A one-dimensional cluster ABCD with contact forces

The real line holds one particle A of mass 1, one particle B of mass 1, one particle C of mass 1 and one particle D of mass 1. H = Σpᵢ²/2mᵢ + Σgᵢⱼδ(xᵢ − xⱼ) over six pairs (ħ = 1), where g(AB) = 0, g(AC) = −2, g(AD) = 0, g(BC) = −1, g(BD) = −1 and g(CD) = 0. Is ABCD stable, and where is the bottom E of its spectrum?

Decimal bounds, including those on the margin of stability, are rounded outwards (lower ones down, upper ones up). Percentages come from the printed bounds.

A pair of reduced mass μ has the cusp exp(−κ|x|), with κ = −μg: κ(AB) = 0 × 1/2 = 0, κ(AC) = 2 × 1/2 = 1, κ(AD) = 0 × 1/2 = 0, κ(BC) = 1 × 1/2 = 1/2, κ(BD) = 1 × 1/2 = 1/2 and κ(CD) = 0 × 1/2 = 0. So AC is bound at −½ × 1 × 2 = −1, BC is bound at −½ × 1/2 × 1 = −1/4 and BD is bound at −½ × 1/2 × 1 = −1/4.

Hall–Post: the internal kinetic energy is the sum of the pairs' relative ones with weights (mᵢ + mⱼ)/4, and each weight divides that pair's energy. That gives E ≥ −1/(1/2) − (1/4)/(1/2) − (1/4)/(1/2) = −3.

Barta: E is at least the least Hψ/ψ of any positive ψ. The product ψ of the six cusps cancels every δ, and decays in each gap at the rate a = Σκ of the pairs spanning it. With vᵢ = −∂ᵢ ln ψ/mᵢ, the twelve orderings up to reflection have
ordering | a | v | Hψ/ψ = −Σ½mv² | probability
ABCD | 1, 2, 1/2 | −1, −1, 3/2, 1/2 | −9/4 | 1/16
ABDC | 1, 2, 3/2 | −1, −1, 1/2, 3/2 | −9/4 | 1/48
ACBD | 1, 1/2, 1/2 | −1, 1/2, 0, 1/2 | −3/4 | 1/4
ACDB | 1, 1/2, 1 | −1, 1/2, −1/2, 1 | −5/4 | 1/8
ADBC | 1, 3/2, 3/2 | −1, −1/2, 0, 3/2 | −7/4 | 1/36
ADCB | 1, 3/2, 1 | −1, −1/2, 1/2, 1 | −5/4 | 1/24
BACD | 1, 2, 1/2 | −1, −1, 3/2, 1/2 | −9/4 | 1/16
BADC | 1, 2, 3/2 | −1, −1, 1/2, 3/2 | −9/4 | 1/48
BCAD | 1, 3/2, 1/2 | −1, −1/2, 1, 1/2 | −5/4 | 1/12
BDAC | 1, 1/2, 3/2 | −1, 1/2, −1, 3/2 | −9/4 | 1/12
CABD | 3/2, 1/2, 1/2 | −3/2, 1, 0, 1/2 | −7/4 | 1/6
CBAD | 3/2, 3/2, 1/2 | −3/2, 0, 1, 1/2 | −7/4 | 1/18
The least value, in ABCD, ABDC, BACD, BADC and BDAC, proves E ≥ −9/4 = −2.2500. The probabilities go as 1/Πa, and averaging gives E ≤ −3/2 = −1.5000.

The v need not be a gradient. Squaring ∂ᵢ + mᵢvᵢ proves E ≥ −max Σ½mv² whenever the separation speeds of two neighbours, before and after their exchange, add up to at least −2g: 0 for AB, 4 for AC, 0 for AD, 2 for BC, 2 for BD and 0 for CD. The optimum rounds to this, with v reversed and negated in mirror images.
ordering | v | Σ½mv²
ABCD | −0.9, −0.8, 1.24, 0.46 | 1.5996
ABDC | −0.83, −0.88, 0.46, 1.24 | 1.60625
ACBD | −1.49, 0.32, 0.28, 0.9 | 1.60545
ACDB | −1.28, 0.62, −0.37, 1.01 | 1.5899
ADBC | −0.94, −0.57, 0.09, 1.41 | 1.60235
ADCB | −1.16, −0.5, 0.49, 1.17 | 1.6023
BACD | −0.78, −0.88, 1.28, 0.4 | 1.5906
BADC | −0.86, −0.81, 0.4, 1.28 | 1.59705
BCAD | −1.06, −0.66, 1.18, 0.52 | 1.611
BDAC | −0.86, 0.39, −0.82, 1.28 | 1.60125
CABD | −1.46, 0.73, −0.01, 0.74 | 1.6061
CBAD | −1.48, 0.12, 0.86, 0.49 | 1.59225
In CABD, for instance, CA has 2.19 + 1.81 = 4 with ACBD, AB has −0.74 + 0.74 = 0 with CBAD and BD has 0.75 + 1.25 = 2 with CADB. Hence E ≥ −1.611.

For an upper bound, let the rate in a gap depend freely on the two groups that it separates: a = 1.2 for A–BCD, 1 for B–ACD, 1.5 for C–ABD, 0.62 for D–ABC, 1.9 for AB–CD, 0.72 for AC–BD and 1.6 for AD–BC.
ordering | probability | v | Σ½mv² | contacts Σga
ABCD | 0.0694 | −1.2, −0.7, 1.28, 0.62 | 1.976 | −1.9
ABDC | 0.0287 | −1.2, −0.7, 0.4, 1.5 | 2.170 | −1.9
ACBD | 0.1832 | −1.2, 0.48, 0.1, 0.62 | 1.032 | −2.4 − 0.72 − 0.62 = −3.74
ACDB | 0.1136 | −1.2, 0.48, −0.28, 1 | 1.374 | −2.4 − 1 = −3.4
ADBC | 0.0341 | −1.2, −0.4, 0.1, 1.5 | 1.930 | −1.6 − 1.5 = −3.1
ADCB | 0.0511 | −1.2, −0.4, 0.6, 1 | 1.480 | −1
BACD | 0.0833 | −1, −0.9, 1.28, 0.62 | 1.916 | −3.8
BADC | 0.0344 | −1, −0.9, 0.4, 1.5 | 2.110 | 0
BCAD | 0.0989 | −1, −0.6, 0.98, 0.62 | 1.352 | −1 − 3.2 = −4.2
BDAC | 0.0909 | −1, 0.28, −0.78, 1.5 | 1.968 | −1 − 3 = −4
CABD | 0.1465 | −1.5, 0.78, 0.1, 0.62 | 1.626 | −3 − 0.62 = −3.62
CBAD | 0.0659 | −1.5, −0.1, 0.98, 0.62 | 1.802 | −1.5
The unrounded entries give E ≤ −1.5509, and sums of 3, 8 and 24 such functions give −1.5570, −1.5641 and −1.5684 (0.83 s).

Against E ≤ −1.5684, relative gaps are 91% for Hall–Post, 43% for Barta and 2.0% for the unrounded v, whose bound is −1.6004 (20 ms). Uncertified, the optimum's multipliers (and the trial state) give probability 0.130 (0.164) to ACBD, 0.133 (0.140) to CABD and 0.114 (0.109) to ACDB, the trial state's three likeliest orderings, while ⟨δ⟩ is 0.41 (0.44) for AB, 1.02 (1.01) for AC, 0.28 (0.32) for AD, 0.62 (0.58) for BC, 0.54 (0.53) for BD and 0.31 (0.34) for CD.

The same bound on the fragments gives thresholds of at least −1.3102 for D + ABC, −5/4 for AC + BD, at least −1.0001 for B + ACD, at least −0.5359 for A + BCD, at least −0.2501 for C + ABD, −1/4 for AD + BC and 0 for AB + CD. So ABCD is stable, by at least 0.2582, or about 16% of |E|.